What does it cost to align the spins of Kr⁹⁺?

Kr⁹⁺ (cobalt-like krypton) has 27 electrons and a fixed nucleus, with H = Σᵢ(−½∇ᵢ² − 36/rᵢ) + W (continuum, nonrelativistic, atomic units), where W sums 1/rᵢⱼ over 351 pairs. Bound the lowest energy E(S) at total spin S = 1/2, 5/2, 9/2, 13/2, 17/2, 21/2, 25/2 and 27/2, and compare it with the ground state's, E₀.

Bounds, including those on the percentage cost of full polarization, are rounded outwards (lower ones down, upper ones up). Gaps and percentages come from the printed numbers.

The Hartree–Fock determinant [Ar] 3d⁹ ²D gives E₀ ≤ −2725.5. A multiplet of spin S or more has a component with 27/2 + S electrons up and 27/2 − S down, which fill levels separately. Without W, shell n holds n² of each at −648/n²:

S | up, by shell | down, by shell | Σ 1/(2n²) | E(S) ≥
1/2 | 1 + 4 + 9 | 1 + 4 + 8 | 53/18 | −3816.0
5/2 | 1 + 4 + 9 + 2 | 1 + 4 + 6 | 139/48 | −3753.0
9/2 | 1 + 4 + 9 + 4 | 1 + 4 + 4 | 205/72 | −3690.0
13/2 | 1 + 4 + 9 + 6 | 1 + 4 + 2 | 403/144 | −3627.0
17/2 | 1 + 4 + 9 + 8 | 1 + 4 | 11/4 | −3564.0
21/2 | 1 + 4 + 9 + 10 | 1 + 2 | 41/16 | −3321.0
25/2 | 1 + 4 + 9 + 12 | 1 | 19/8 | −3078.0
27/2 | 1 + 4 + 9 + 13 | 0 | 61/32 | −2470.5

This already excludes S = 27/2 for the ground state. Smearing the 27 electrons to Gaussians of width s lowers their repulsion, and their difference from a screening charge (charges q shaped like exp(−r²/a²)) has a positive Coulomb energy. Dropping that square gives Onsager's inequality W ≥ Σᵢu(rᵢ) − D, with u(r) = maxₛ[Σq erf(r/√(a² + s²))/r − 1/(√(2π)s)] and D = ΣΣqq′/√(π(a² + a′²)). That leaves independent electrons, whose lowest levels we add up. In −½∇² − 36/r + u with no condition on the spin, (q, a) = (1.8, 0.042), (6.2, 0.13), (10.3, 0.35), (8.6, 0.58) gives D ≤ 943.87 and, per electron, the lower bounds 1s² −528.88, 2s² −76.83, 2p⁶ −71.03, 3s² −17.38, 3p⁶ −15.18, 3d⁹ −11.06, so E₀ ≥ −1862.98 − 943.87 ≥ −2806.9.

Refitting the screening for each S, and taking a determinant of that spin, brackets each excitation energy:

S | determinant | E(S) ≤ | E(S) ≥ | E(S) − E₀
1/2 | [Ar] 3d⁹ | −2725.5 | −2806.9 (as for E₀) | 0 to 81.4
5/2 | [Ar] 3d⁷ 4s 4p | −2717.0 | −2796.3 | 0 to 89.9
9/2 | [Ar] 3d⁵ 4s 4p³ | −2706.5 | −2783.2 | 0 to 100.4
13/2 | [Ne] 3s² 3p⁴ 3d⁵ 4s 4p³ 4d² | −2684.1 | −2757.6 | 0 to 122.8
17/2 | [Ne] 3s 3p³ 3d⁵ 4s 4p³ 4d⁴ | −2658.6 | −2728.2 | 0 to 148.3
21/2 | 1s² 2s² 2p⁴ 3s 3p³ 3d⁵ 4s 4p³ 4d⁵ 4f | −2515.5 | −2576.0 | 149.5 to 291.4
25/2 | 1s² 2s 2p³ 3s 3p³ 3d⁵ 4s 4p³ 4d⁵ 4f³ | −2355.6 | −2405.7 | 319.8 to 451.3
27/2 | 1s 2s 2p³ 3s 3p³ 3d⁵ 4s 4p³ 4d⁵ 4f⁴ | −1810.0 | −1847.5 | 878.0 to 996.9

Here are the certificates for four of these rows. For S = 17/2, (q, a) = (1.8, 0.043), (6.2, 0.13), (8.9, 0.33), (10, 0.95) and D ≤ 801.79 (the unrounded sum of self-energies near 30.1, 118, 95.8, 42.0 and cross terms near 92.0, 54.3, 21.4, 176, 73.0, 99.9). For S = 21/2, (q, a) = (1.8, 0.043), (4.7, 0.13), (8.4, 0.32), (12, 0.91) and D ≤ 714.38 (the unrounded sum of self-energies near 30.1, 67.8, 88.0, 63.1 and cross terms near 69.7, 52.8, 26.8, 129, 69.2, 118). For S = 25/2, (q, a) = (1.7, 0.044), (3.2, 0.12), (8.2, 0.32), (13.7, 0.87) and D ≤ 636.75 (the unrounded sum of self-energies near 26.2, 34.0, 83.8, 86.1 and cross terms near 48.0, 48.7, 30.2, 86.6, 56.3, 137). For S = 27/2, (q, a) = (1.2, 0.059), (3.4, 0.14), (8.1, 0.33), (14.3, 0.86) and D ≤ 593.89 (the unrounded sum of self-energies near 9.74, 32.9, 79.3, 94.9 and cross terms near 30.3, 32.7, 22.5, 86.7, 63.0, 142). Lower bounds on the filled levels:

subshell | S = 17/2 | S = 21/2 | S = 25/2 | S = 27/2
1s | 1↑ 1↓ −536.80 | 1↑ 1↓ −546.69 | 1↑ 1↓ −556.73 | 1↑ −569.29
2s | 1↑ 1↓ −83.95 | 1↑ 1↓ −89.65 | 1↑ −95.42 | 1↑ −98.85
2p | 3↑ 3↓ −78.28 | 3↑ 1↓ −84.75 | 3↑ −91.25 | 3↑ −95.62
3s | 1↑ −22.02 | 1↑ −23.94 | 1↑ −25.89 | 1↑ −26.59
3p | 3↑ −19.90 | 3↑ −21.96 | 3↑ −24.10 | 3↑ −24.95
3d | 5↑ −16.09 | 5↑ −18.40 | 5↑ −20.89 | 5↑ −21.68
4s | 1↑ −7.98 | 1↑ −8.46 | 1↑ −8.98 | 1↑ −9.02
4p | 3↑ −7.19 | 3↑ −7.69 | 3↑ −8.23 | 3↑ −8.29
4d | 4↑ −5.86 | 5↑ −6.35 | 5↑ −6.89 | 5↑ −6.91
4f | empty | 1↑ −4.78 | 3↑ −5.16 | 4↑ −5.07

So E(17/2) ≥ −1926.34 − 801.79 ≥ −2728.2, E(21/2) ≥ −1861.56 − 714.38 ≥ −2576.0, E(25/2) ≥ −1768.87 − 636.75 ≥ −2405.7 and E(27/2) ≥ −1253.56 − 593.89 ≥ −1847.5. As −2576.0 > −2725.5, every ground state of Kr⁹⁺ has S ≤ 19/2. S = 17/2 is not excluded: its determinant is 66.9 above the best one, but its gap is 69.6. Between neighbouring rows the bounds prove E(17/2) < E(21/2), E(21/2) < E(25/2) and E(25/2) < E(27/2).

Each gap, split by evaluating the steps in the determinant, against its exchange energy X (uncertified):

S | gap | smearing loss | dropped square | the rest | X | gap/X
1/2 | 81.4 | 36.0 | 44.5 | 0.9 | 88.9 | 0.92
5/2 | 79.3 | 35.2 | 43.1 | 1.0 | 87.2 | 0.91
9/2 | 76.7 | 33.6 | 42.2 | 0.9 | 85.9 | 0.89
13/2 | 73.5 | 32.2 | 40.4 | 0.9 | 84.9 | 0.87
17/2 | 69.6 | 30.3 | 38.4 | 0.9 | 85.0 | 0.82
21/2 | 60.5 | 26.2 | 33.5 | 0.8 | 79.9 | 0.76
25/2 | 50.1 | 21.4 | 28.0 | 0.7 | 77.6 | 0.65
27/2 | 37.5 | 13.7 | 23.4 | 0.4 | 69.7 | 0.54

From S = 1/2 to 27/2 the antiparallel pairs, which no Fermi hole keeps apart, go from 182 to 0, and the smearing loss from 40% to 20% of X. Full polarization costs between 32.2% and 35.6% of the total binding energy.